Boundary terms in a cluster bound for the attractive Hubbard model on a chain with four-rings, 7-rings and four sites per cell at n = 1

Spin-½ electrons move on an infinite one-dimensional lattice with sites A, B, C and D in each cell. Each cell's bonds, with the far end's cell offset in brackets, are of four types:
  α: A–B
  β: A–C, B–D
  γ: B–C(1), D–A(1)
  δ: C–D(1)
Each site has three bonds.

  H = −Σ_bonds t T_ij + Σ_sites U d_i,

with T_ij = Σ_σ (c†_iσ c_jσ + h.c.), n_i = n_i↑ + n_i↓ and d_i = n_i↑ n_i↓. Here t = 1 and U = −4. There is n = 1 electron per site, and e is the ground-state energy per site.

Take the cluster B0 A1 B1 C1 D2, with sites numbered 1 to 5 in that order. Sites are named by position, so B1 is site B of cell 1. Which equalities between the means of equivalent operators raise its lower bound on e most, starting from equal weights?

Bounds are rounded outwards (lower ones down, upper ones up). Gaps and percentages come from the printed numbers.

Averaging a ground state over the lattice's symmetries keeps its energy and gives equivalent terms equal means. The equivalent sites are A ~ B and C ~ D. So if a cluster operator h has the same total coefficient, for each type of term, as one cell of H − μ Σ n_i, then 4e − 4μ = ⟨h⟩, which is at least the lowest level λ of h over all sectors of particle number and Sᶻ. Each bound has its own best μ, and a cluster's means refer to a mixture of the lowest states of h with the right density. The cluster has the bonds α 23, β 24, γ 14, δ 45. Equal weights give
  h = −(T_23 + T_45) − 2(T_14 + T_24) − (8/3)(d_1 + d_2 + d_3) − 4(d_4 + d_5) − μ[(2/3)(n_1 + n_2 + n_3) + (n_4 + n_5)],
and e ≥ −3.2546 at μ ≈ −2.00. The largest sector has 100 states. Some of the means that should agree are (uncertified)
  d_1 0.349, d_2 0.338, d_3 0.390;
  d_4 0.313, d_5 0.476.

Upper bounds come from trial states. Uncorrelated sites, filled at random so as to minimize just the on-site terms, have energy −2. A BCS state (on-site pair amplitudes up to 0.36) gives e ≤ −2.6471. Matrix-product states of bond dimension 16, 40 and 100 give e ≤ −2.6043, −2.6581 and −2.7073. A gap is the distance from a lower bound to −2.7073, relative to the energy −2 + 2.7073 = 0.7073 gained over the uncorrelated sites.

If operators F and G are equivalent in the lattice, a multiple of F − G may be added to h, and the best one forces ⟨F⟩ = ⟨G⟩. We write X_ij = Σ_σ (c†_iσ c_jσ + h.c.) n_i,−σ. For the five types of operator whose means disagree most, among simple ones on up to three orbitals, imposing just the most violated relation gives
  n_4 d_5 − n_5 d_4, with mean 0.163: e ≥ −3.1708;
  d_5 − d_4, with mean 0.163: e ≥ −3.2377;
  d_3 − d_2, with mean 0.052: e ≥ −3.2543;
  n_2 d_3 − n_3 d_2, with mean 0.052: e ≥ −3.2463;
  X_12 − X_21, with mean 0.046: e ≥ −3.2525.
Each step below makes such trials and keeps the best, reoptimizing all coefficients. An arrow is a translation, and ~ another symmetry.
step | F | G | their sites | ⟨F⟩, ⟨G⟩ before | both after | lower bound | its rise as a share of the starting gap
1 | n_4 d_5 | n_5 d_4 | C1 D2 ~ D2 C1 | 0.437, 0.274 | 0.273 | −3.1708 | 15%
2 | n_2 d_3 | n_3 d_2 | A1 B1 ~ B1 A1 | 0.144, 0.089 | 0.064 | −3.1621 | 1.6%
3 | n_4 | n_5 | C1 ~ D2 | 1.060, 0.876 | 0.956 | −3.1569 | 1.0%
4 | d_5 | d_4 | D2 ~ C1 | 0.386, 0.320 | 0.345 | −3.1159 | 7.5%
5 | X_12 | X_21 | B0 A1 ~ A1 B0 | −0.072, −0.123 | −0.099 | −3.1137 | 0.4%
6 | n_2 | n_3 | A1 ~ B1 | 1.065, 0.889 | 0.992 | −3.1126 | 0.2%
7 | X_32 | X_23 | B1 A1 ~ A1 B1 | 0.756, 0.733 | 0.747 | −3.1109 | 0.3%
8 | n_2 d_1 | n_1 d_2 | A1 B0 ~ B0 A1 | 0.427, 0.398 | 0.386 | −3.1096 | 0.2%
9 | d_3 | d_1 | B1 → B0 | 0.365, 0.337 | 0.362 | −3.1089 | 0.1%
10 | d_1 | d_2 | B0 ~ A1 | 0.362, 0.354 | 0.354 | −3.1072 | 0.3%
11 | n_3 | n_1 | B1 → B0 | 1.001, 0.985 | 1.000 | −3.1066 | 0.1%

At step 4 the largest mismatch, 0.374 between n_1 and n_3, would have gained 0.0052, against 0.0410 for the one kept. Steps 1, 2, 5, 7 and 8 bring in operators that h did not contain. Rounded to three decimals, which removes steps 1, 2, 7 and 8, the final certificate, at μ = −2, adds to h
  2.052(n_4 − n_5) + 4.104(d_5 − d_4) + 0.402(X_12 − X_21) + 1.303(n_2 − n_3) + 2.006(d_3 − d_1) + 2.606(d_1 − d_2) + 0.3(n_3 − n_1).
With 0, 1, 2, … electrons the lowest levels are about 0.00, −0.85, −3.56, −3.75, −4.426, −4.426, −4.426, −3.75, −3.56, −0.85, 0.00. The proved minimum gives e ≥ [−4.4263 − 2 × 4]/4 ≥ −3.1066.

Optimizing the weights of H's terms imposes 6 relations and gives −3.1091. Whole families add to that:
family | more relations | lower bound | share of that gap closed
+ X_ij | 3 | −3.1066 | 0.6%
+ the families on up to two orbitals together | 6 | −3.1066 | 0.6%
The single family's largest mismatch at the optimized weights is X_12 −0.001 against X_21 −0.051.
The family n_i d_j, with three relations, gains next to nothing alone and has no row. The last row took 0.2 s from a warm start, and the eleven chosen relations reach 100% of its gain over their starting point.

The gap 0.3993 of the best bound splits among the terms of H by the difference of their uncertified means:
term | coefficient per site | mean in the bound | in the best trial state | part of the gap
d_i on A and B | −2 | 0.3571 | 0.3812 | −0.048
d_i on C and D | −2 | 0.3449 | 0.3983 | −0.107
T_ij on α bonds | −0.25 | 1.4971 | 0.9402 | 0.139
T_ij on β bonds | −0.5 | 0.9152 | 0.7410 | 0.087
T_ij on γ bonds | −0.5 | 1.3680 | 0.6433 | 0.362
T_ij on δ bonds | −0.25 | 0.7465 | 0.8843 | −0.034

Result: −3.1066 ≤ e ≤ −2.7073, a gap of 56%. The lower bound comes from step 11, as worked above. The best mean-field energy found, −2.6471, is too high by 0.0602 to 0.4595.